16 quantum particles joined as a chain of 16: bounds from springs

16 distinguishable particles of mass 1, except that numbers 1 and 16 have mass 10, move in the three-dimensional continuum at zero total momentum. They are bonded along 1–2, 2–3, 3–4, 4–5, 5–6, 6–7, 7–8, 8–9, 9–10, 10–11, 11–12, 12–13, 13–14, 14–15, 15–16, and H = Σpᵢ²/2mᵢ + Σ_bonds v(r), with ħ = 1. Bound the ground-state energy E for v = −1/√r and v = r⁴.

Bounds are rounded outwards (lower ones down, upper ones up), and the constants in their formulas in the safe direction. Percentages come from the printed numbers.

If the kinetic energy is at least Σap², with each p conjugate to its bond, then E is at least the sum of the lowest levels e(a) of ap² + v. The naive split divides each particle's 1/2m equally among its bonds. Any springs kr²/2 on the bonds give a split that wastes nothing: if their ground state has ⟨r²⟩ = (3/2)D on a bond, then a = kD²/2 and p = Σₗ⟨rₗ·r⟩pₗ/⟨r²⟩ (optimized Hall–Post). In the tables D, a and e are rounded down in turn, and sums count each bond of a row. For k = 1 the normal modes' z = ω² are 0.0110, 0.0674, 0.198, 0.407, 0.685, 1.02, 1.40, 1.81, 2.22, 2.63, 3.01, 3.34, 3.62, 3.83, 3.96, so Σω = ΣD ≈ 18.3.
bonds | naive a | D | a
1–2, 15–16 | 1/20 + 1/4 = 3/10 | 0.92239 | 0.42540
2–3, 14–15 | 1/4 + 1/4 = 1/2 | 1.25133 | 0.78291
3–4, 13–14 | 1/4 + 1/4 = 1/2 | 1.26758 | 0.80337
4–5, 12–13 | 1/4 + 1/4 = 1/2 | 1.27119 | 0.80796
5–6, 11–12 | 1/4 + 1/4 = 1/2 | 1.27241 | 0.80951
6–7, 10–11 | 1/4 + 1/4 = 1/2 | 1.27290 | 0.81013
7–8, 9–10 | 1/4 + 1/4 = 1/2 | 1.27310 | 0.81039
8–9 | 1/4 + 1/4 = 1/2 | 1.27316 | 0.81046

For v = −1/√r, scaling gives e(a) ≥ −0.438042/a^(1/3). The best springs obey k ∝ 1/D^(5/4), solved by iteration (0.3 s) and rounded.
bond | naive e | e at k = 1 | tuned k | D | a | e
1–2 (×2) | −0.6544 | −0.58244 | 1 | 0.9688 | 0.4692 | −0.56372
2–3 (×2) | −0.5519 | −0.47528 | 0.47 | 1.7677 | 0.7343 | −0.48554
3–4 (×2) | −0.5519 | −0.47121 | 0.42 | 1.9397 | 0.7901 | −0.47383
4–5 (×2) | −0.5519 | −0.47032 | 0.41 | 1.9810 | 0.8044 | −0.47101
5–6 (×2) | −0.5519 | −0.47002 | 0.4 | 2.0081 | 0.8064 | −0.47062
6–7 (×2) | −0.5519 | −0.46990 | 0.4 | 2.0113 | 0.8090 | −0.47012
7–8 (×2) | −0.5519 | −0.46985 | 0.4 | 2.0122 | 0.8097 | −0.46998
8–9 | −0.5519 | −0.46983 | 0.4 | 2.0124 | 0.8099 | −0.46994
Summing over bonds gives E ≥ −8.4835 (naive), −7.28787 (k = 1) and −7.27958 (tuned k). Parabolas α + 0.0455 kr²/2 that touch v lie above it, so envelope theory gives Σα + (3/2)Σω ≤ −9.9858 + 18.7255 × √0.0455, and E ≤ −5.9915. A Gaussian with variances sD has ⟨H⟩ ≤ 4.6814/s − 11.188/s^(1/4), so E ≤ −7.0672 at s = 1.99. Write it as exp(−ρ²/4s). Any function of this hyperradius ρ sees at most −0.41613∇² − 28.774/√ρ in 45 dimensions, the operator that reproduces those terms, so E ≤ −7.0827. On a tree, a product of two-body ground states has no cross terms, so E ≤ 2 e(11/20) + 13 e(1) ≤ −6.7638, as e(1) ≤ −0.438041.
Thus −7.27958 ≤ E ≤ −7.0827. Relative to the best upper bound, the three splits fall short by 20%, 2.9% and 2.8%, and the envelope misses by 15%. Tuning the springs closes 4% of the gap left at k = 1.

For v = r⁴, scaling gives e(a) ≥ 3.79967 a^(2/3). The best springs obey k ∝ D, solved by iteration (0.2 s) and rounded.
bond | naive e | e at k = 1 | tuned k | D | a | e
1–2 (×2) | 1.702 | 2.14920 | 0.8 | 1.01401 | 0.41128 | 2.10137
2–3 (×2) | 2.393 | 3.22765 | 0.99 | 1.26879 | 0.79686 | 3.26588
3–4 (×2) | 2.393 | 3.28364 | 1 | 1.26988 | 0.80629 | 3.29159
4–5 (×2) | 2.393 | 3.29614 | 1 | 1.27185 | 0.80880 | 3.29842
5–6 (×2) | 2.393 | 3.30035 | 1 | 1.27268 | 0.80985 | 3.30127
6–7 (×2) | 2.393 | 3.30204 | 1 | 1.27304 | 0.81031 | 3.30252
7–8 (×2) | 2.393 | 3.30274 | 1 | 1.27320 | 0.81051 | 3.30307
8–9 | 2.393 | 3.30293 | 1 | 1.27324 | 0.81057 | 3.30323
Summing over bonds gives E ≥ 34.513 (naive), 47.02645 (k = 1) and 47.03147 (tuned k). Parabolas α + 3.88 kr²/2 that touch v lie below it, so envelope theory gives Σα + (3/2)Σω ≥ −13.399 + 27.193 × √3.88, and E ≥ 40.164. A Gaussian with variances sD has ⟨H⟩ ≤ 6.7985/s + 346.21 s², so E ≤ 47.624 at s = 0.214. Functions of its hyperradius see at most −0.60432∇² + 0.16370 ρ⁴ in 45 dimensions, so E ≤ 47.558. On a tree, a product of two-body ground states has no cross terms, so E ≤ 2 e(11/20) + 13 e(1) ≤ 54.498, as e(1) ≤ 3.79968.
Thus 47.03147 ≤ E ≤ 47.558. Relative to the best upper bound, the three splits fall short by 27%, 1.1% and 1.1%, and the envelope misses by 16%. Tuning the springs closes under 1% of the gap left at k = 1.